The magnetization curve of the spin-1 XXZ two-leg ladder with single-ion anisotropy

Each cell n ∈ ℤ has spins aₙ and bₙ of length 1 (ħ = 1), and

H = H₀ − h Sᶻ_total, with H₀ = Σₙ [aˣₙaˣₙ₊₁ + aʸₙaʸₙ₊₁ + bˣₙbˣₙ₊₁ + bʸₙbʸₙ₊₁ + 1.5 (aᶻₙaᶻₙ₊₁ + bᶻₙbᶻₙ₊₁) + 0.75 (aˣₙbˣₙ + aʸₙbʸₙ) + 1.125 aᶻₙbᶻₙ + 0.5 [(aᶻₙ)² + (bᶻₙ)²]].

Bound M, the ground state's Sᶻ per cell, for h ≥ 0.

Bounds on energies, M and h are rounded outwards (lower ones down, upper ones up). Widths come from the printed bounds.

Let e(h) be the ground-state energy per cell. At h = 1.8, the translates of

K = aˣ₂aˣ₃ + aʸ₂aʸ₃ + bˣ₁bˣ₂ + bʸ₁bʸ₂ + 1.5 aᶻ₂aᶻ₃ + 1.5 bᶻ₁bᶻ₂ + 0.75 (aˣ₂bˣ₂ + aʸ₂bʸ₂) + 1.125 aᶻ₂bᶻ₂ + 0.4 (aᶻ₂)² + 0.1 (aᶻ₃)² + 0.1 (bᶻ₁)² + 0.4 (bᶻ₂)² − aᶻ₂ − 0.8 aᶻ₃ − 0.8 bᶻ₁ − bᶻ₂

add up to H. The lowest sectors of K begin at −2.883 for total Sᶻ = −1 (16 states), −4.491 for 0 (19), −4.462 for 1 (16) and −3.625 for 2 (10). So e(1.8) ≥ −4.491.

Below, L ≤ e comes in the same way from clusters of up to six spins, with the best added operator that cancels between translates. These are separate certificates, which are not printed, and L(1.8) = −3.711 improves on the bound from K. A matrix-product state with ⟨H₀⟩ ≤ ε and magnetization m (both rounded safely) gives e ≤ U = ε − hm, rounded up. Reversing all spins shows that M ≥ 0 for h > 0. A ground state at h is a trial state at h′, so (h′ − h)M ≤ U(h) − L(h′), and the best h′ on each side gives the last column. A cluster certificate proves M = 2 for h > 7.376.

h | ε | m | U | L | proved M
0 | −3.6026 | 0 | −3.6026 | −3.669 | within ±0.061
0.6 | −3.6026 | 0 | −3.6026 | −3.67 | 0 to 0.091
1.2 | −3.6026 | 0 | −3.6026 | −3.675 | 0 to 0.19
1.8 | −3.6026 | 0 | −3.6026 | −3.711 | 0 to 0.56
2.4 | −2.6269 | 0.4825 | −3.7849 | −3.938 | 0.12 to 0.78
3 | −2.1677 | 0.6528 | −4.1261 | −4.289 | 0.34 to 0.96
3.6 | −1.6272 | 0.8166 | −4.5669 | −4.711 | 0.52 to 1.10
4.2 | −0.9938 | 0.979 | −5.1056 | −5.273 | 0.68 to 1.28
4.8 | −0.2653 | 1.1409 | −5.7416 | −5.876 | 0.85 to 1.41
5.4 | 0.5659 | 1.3039 | −6.4751 | −6.633 | 1.00 to 1.55
6 | 1.5216 | 1.4715 | −7.3074 | −7.433 | 1.19 to 1.69
6.6 | 2.6422 | 1.6492 | −8.2425 | −8.334 | 1.34 to 1.82
7.2 | 4.0779 | 1.8568 | −9.291 | −9.334 | 1.59 to 1.98
7.8 | 5.125 | 2 | −10.475 | −10.475 | 2

The trial energy −3.6026 exceeds L(1.8) by at most 0.109, so M ≤ 0.109/(1.8 − h) below 1.8. For 0 < h ≤ 1.35, this keeps M within 0 to 0.25. The trial state at h = 0 has, averaged over n, ⟨aˣₙaˣₙ₊₁ + aʸₙaʸₙ₊₁⟩ = −0.407, ⟨bˣₙbˣₙ₊₁ + bʸₙbʸₙ₊₁⟩ = −0.407, ⟨aᶻₙaᶻₙ₊₁⟩ = −0.838, ⟨bᶻₙbᶻₙ₊₁⟩ = −0.838, ⟨aˣₙbˣₙ + aʸₙbʸₙ⟩ = −0.330, ⟨aᶻₙbᶻₙ⟩ = −0.825, ⟨(aᶻₙ)²⟩ = 0.902 and ⟨(bᶻₙ)²⟩ = 0.902.

At h = 1.2, the rows 0 and 1.8 give (−3.669 + 3.6026)/1.2 ≤ M ≤ (−3.6026 + 3.711)/0.6. That interval depends on the cluster (a run of sites in the order a₁, b₁, a₂, …) as follows.

best of up to three clusters of each length, by the sum of both L | L(0) | L(1.8) | M(1.2) | width, as a part of saturation | time
a₁…b₂ | −4.478 | −4.478 | 0 to 1.46 | 73% | 0.2 s
a₁…a₃ | −3.968 | −4.027 | 0 to 0.71 | 36% | 0.5 s
first table (up to 6 spins) | −3.669 | −3.711 | 0 to 0.19 | 9.5% | 2 s

The rounded table can't prove an exactly flat plateau, but it limits how wide one can be. A state of magnetization M has ⟨H₀⟩ ≥ L + hM for every row of the first table. To be a ground state it must lie at or below every trial energy, which is possible only between the fields listed here for chosen values of M.

M | ⟨H₀⟩ ≥ | lowest h | highest h
0 | −3.669 | 0 | (−2.6269 + 3.669)/0.4825 ≤ 2.16
1 | −1.073 | (−1.073 + 2.1677)/(1 − 0.6528) ≥ 3.15 | (0.5659 + 1.073)/(1.3039 − 1) ≤ 5.40